Effective mass along ∇y from the ground state's density, in a rectangular lattice with plane group pm

In the infinite continuum, H = −∇² + (∇²√ρ)/√ρ has ground state √ρ, where

ρ = 1 + 0.25 C₁ + 0.15 C₂ − 0.4 C₃
C₁ = cos y
C₂ = cos x
C₃ = cos x sin y

The coordinates are the phases of the reciprocal basis vectors, in which ∇² = ∂x² + 0.75∂y². For small k along ∇y the lowest band is φ|k|². Bound φ = m/m*, which is also a mean-field condensate's superfluid fraction at this density.

Bounds are rounded outwards (lower ones down, upper ones up). Percentages come from the printed numbers.

For periodic u, the state √ρ exp(iκ(y + u)) has energy κ²J, where J = ⟨ρ|∇(y + u)|²⟩ is a mean over the cell. The best u is exact to order κ², so φ = min J/0.75. Subdividing the cell proves 0.37 ≤ ρ ≤ 1.63, so φ ≥ 0.37. By Cauchy–Schwarz, any conserved current also gives a lower bound. A uniform one gives φ ≥ 1/⟨1/ρ⟩ ≥ 0.90, and straight streamlines (Leggett) the mean of each line's harmonic mean, φ ≥ 0.92. At fixed y, ρ averages to 1 + 0.25 cos y, so the best u(y) gives the harmonic mean of that, φ ≤ 0.969.

Any u has a residual r = ∇·ρ∇(y + u), and correcting it would lower J by exactly ⟨r (−∇·ρ∇)⁻¹ r⟩. Replacing ρ there by its extremes puts the minimum between J − R/0.37 and J − R/1.63, where R = ⟨r (−∇²)⁻¹ r⟩. These nine waves are needed, with −∇²f = tf:

wave | t | mean square
f₁ = sin y | 0.75 | 1/2
f₂ = cos x cos y | 1.75 | 1/4
f₃ = cos y | 0.75 | 1/2
f₄ = cos x | 1 | 1/2
f₅ = cos x sin y | 1.75 | 1/4
f₆ = sin 2y | 3 | 1/2
f₇ = cos x cos 2y | 4 | 1/4
f₈ = cos 2x cos y | 4.75 | 1/4
f₉ = cos 2x sin 2y | 7 | 1/4

∇y·∇C₁ = −0.75 f₁, ∇y·∇C₂ = 0 and ∇y·∇C₃ = 0.75 f₂. So u = 0 has r = −0.1875 f₁ − 0.3 f₂ and R = 0.1875²×(1/2)/0.75 + 0.3²×(1/4)/1.75 ≈ 0.036295, giving 0.869 ≤ φ ≤ 0.971, which gains nothing from below. Next vary u in f₁ and f₂.

−∇·(C₁∇f₁) = (3/4) f₆
−∇·(C₂∇f₁) = (3/4) f₅
−∇·(C₃∇f₁) = −(3/4) f₇
−∇·(C₁∇f₂) = (1/2) f₄ + (5/4) f₇
−∇·(C₂∇f₂) = (3/8) f₃ + (11/8) f₈
−∇·(C₃∇f₂) = (3/8) f₆ + (7/8) f₉

With coefficients c₁ and c₂, J = 0.75 + 0.1875 c₁ + 0.15 c₂ + 0.375 c₁² + 0.4375 c₂². Near its minimum, u = −0.25 f₁ − 0.17 f₂ has J ≈ 0.71371 and
r = −0.0025 f₂ + 0.0095625 f₃ + 0.02125 f₄ + 0.028125 f₅ + 0.021375 f₆ + 0.128125 f₇ + 0.0350625 f₈ − 0.0595 f₉.
Then R ≈ 0.00169 (its largest parts being 61% from f₇, 13% from f₄ and 7.5% from f₉), so 0.9455 ≤ φ ≤ 0.9503. The best u has the symmetry of ∇y·∇ρ, and all such waves up to a cutoff give:

symmetrized waves in u | J/0.75 ≤ | φ ≥ | φ ≤ | width/(1 − φ) | time
5 with t ≤ 1.75 | 0.9511 | 0.9462 | 0.9500 | 7.5% | 2 ms
14 with t ≤ 6.75 | 0.94935 | 0.94860 | 0.94918 | 1.1% | 0.7 ms
34 with t ≤ 16 | 0.9490397 | 0.9490349 | 0.9490387 | 0.0075% | 0.7 ms
76 with t ≤ 37 | 0.94903753 | 0.94903750 | 0.94903753 | 5.9×10⁻⁵% | 1 ms

So 1.05369910 ≤ m*/m ≤ 1.05369915. Second order in ρ − 1 gives 1 − 0.036295/0.75, which is provably too high, by about 5.0% of 1 − φ. Along ∇x, φ lies in [0.9636, 0.9637], so that direction is lighter.

Changing the modulation gives:

ρ | second order | certified φ
1 + 0.125 C₁ + 0.075 C₂ − 0.2 C₃ | 0.9879 | [0.9877, 0.9878]
1 + 0.15 C₂ − 0.4 C₃ | 0.9829 | [0.9823, 0.9824]
1 + 0.25 C₁ − 0.4 C₃ | 0.9516 | [0.9494, 0.9495]
1 + 0.25 C₁ + 0.15 C₂ | 0.9688 | [0.9680, 0.9681]